The order of the levels of the attractive Hellmann potential

In the continuum in three dimensions, H = −½∇² + V(r) in atomic units, with V(r) = −(1 + e^(−0.2r))/r. A level's label starts with its number of radial nodes plus ℓ + 1. In what order do the lowest levels come, and how short a proof does each step have?

Bounds are rounded outwards (lower ones down, upper ones up), and each staircase's heights away from the curve that it bounds, sometimes with an extra margin. Gaps between levels come from the printed numbers.

At a fixed energy ε, w = √r times the radial function obeys w″ = Qw in the variable ln r, with Q = (ℓ + ½)² + 2r²(V − ε). By Sturm's theorem its zeros count the sector's levels below ε, and raising Q can only remove zeros. So a staircase above Q can prove that one level is below ε, and a staircase below Q that the next is above. The table lists consecutive levels from a validated integration, with the running number of states, not counting spin. It then gives the gap to the next level, between the middles of their intervals and relative to the lower one's binding energy, a separating ε, and the fewest steps found for the two staircases, with at most 60 each and round radii.

level | E between | states | gap | ε | steps
1s | −1.815 and −1.814 | 1 | 81% | −0.8 | 5 + 4
2s | −0.34905 and −0.34904 | 2 | 2.0% | – | none found
2p | −0.34223 and −0.34222 | 5 | 67% | −0.23 | 6 + 6
3s | −0.11245 and −0.11244 | 6 | 3.7% | – | none found
3p | −0.10832 and −0.10831 | 9 | 7.8% | −0.102 | 48 + 59
3d | −0.09988 and −0.09987 | 14 | 50% | −0.08 | 8 + 9
4s | −0.05002 and −0.05001 | 15 | 4.1% | – | none found
4p | −0.04797 and −0.04796 | 18 | 8.4% | −0.0452 | 55 + 60
4d | −0.04395 and −0.04394 | 23 | – | – | –

Three of these pairs of staircases are written out below. On a step of height ±k², let a be k times its length in ln r. Then y = w′/w becomes k(y + k tanh a)/(k + y tanh a) for +k², and k(y − k tan a)/(k + y tan a) for −k². A finite first step starts w at y = k, and the last step adds a zero if it's entered with y < −k. A wall is an infinitely high step, which starts w at zero or ends the count. Each row gives the radius where a step ends, its height (proved in interval arithmetic), a, the new y and the zeros so far. The proof itself uses unrounded a and y.

For 1s < −0.8, Q = 0.25 − 2r + 1.6r² − 2r e^(−0.2r), and a staircase above Q must give at least one zero:
r | height | a | y | zeros
0.2 | 0.26 | – | 0.5099 | 0
0.46 | −0.47 | 0.5710 | 0.04703 | 0
1.6 | −1.17 | 1.348 | −3.971 | 0
3.2 | 6.86 | 1.815 | 3.396 | 1
∞ | wall | – | – | 1

For 2s > −0.8, Q = 0.25 − 2r + 1.6r² − 2r e^(−0.2r), and a staircase below Q must give at most one zero:
r | height | a | y | zeros
0.051 | 0.05 | – | 0.2236 | 0
0.205 | −0.49 | 0.9738 | −0.5485 | 0
2.5 | −1.79 | 3.346 | −0.9029 | 1
∞ | 2.21 | – | k ≈ 1.487 | 1

For 2p < −0.23, Q = 2.25 − 2r + 0.46r² − 2r e^(−0.2r), and a staircase above Q must give at least one zero:
r | height | a | y | zeros
0.63 | 2.26 | – | 1.503 | 0
1.1 | 0.07 | 0.1475 | 0.8418 | 0
1.6 | −1.15 | 0.4018 | 0.2895 | 0
3.9 | −2.09 | 1.288 | −2.774 | 0
6.3 | 4.34 | 0.9991 | 86.86 | 1
∞ | wall | – | – | 1

For 3s > −0.23, Q = 0.25 − 2r + 0.46r² − 2r e^(−0.2r), and a staircase below Q must give at most two zeros:
r | height | a | y | zeros
0.05 | 0.05 | – | 0.2236 | 0
0.155 | −0.35 | 0.6693 | −0.1882 | 0
0.35 | −1.05 | 0.8346 | −1.654 | 0
1.3 | −3.58 | 2.483 | −0.1130 | 1
6.1 | −4.95 | 3.439 | −0.8087 | 2
∞ | 1.56 | – | k ≈ 1.249 | 2

For 3d < −0.08, Q = 0.01(4r − 25)² − 2r e^(−0.2r), and a staircase above Q must give at least one zero:
r | height | a | y | zeros
1.85 | 6.26 | – | 2.502 | 0
3 | 0.55 | 0.3585 | 1.276 | 0
4.2 | −1.6 | 0.4256 | 0.4823 | 0
7.7 | −2.95 | 1.041 | −1.657 | 0
9.4 | −1.28 | 0.2257 | −2.887 | 0
12 | 3.12 | 0.4313 | −6.461 | 0
19 | 25.17 | 2.305 | 5.878 | 1
∞ | wall | – | – | 1

For 4s > −0.08, Q = 0.25 − 2r + 0.16r² − 2r e^(−0.2r), and a staircase below Q must give at most three zeros:
r | height | a | y | zeros
0.045 | 0.07 | – | 0.2646 | 0
0.12 | −0.23 | 0.4704 | 0.01619 | 0
0.235 | −0.66 | 0.5460 | −0.4717 | 0
0.43 | −1.37 | 0.7072 | −2.246 | 0
1.35 | −4.22 | 2.350 | −0.07916 | 1
2 | −5.8 | 0.9466 | −3.586 | 1
11 | −9.61 | 5.285 | 0.4383 | 3
14.5 | −4.83 | 0.6071 | −0.9559 | 3
∞ | 3.29 | – | k ≈ 1.814 | 3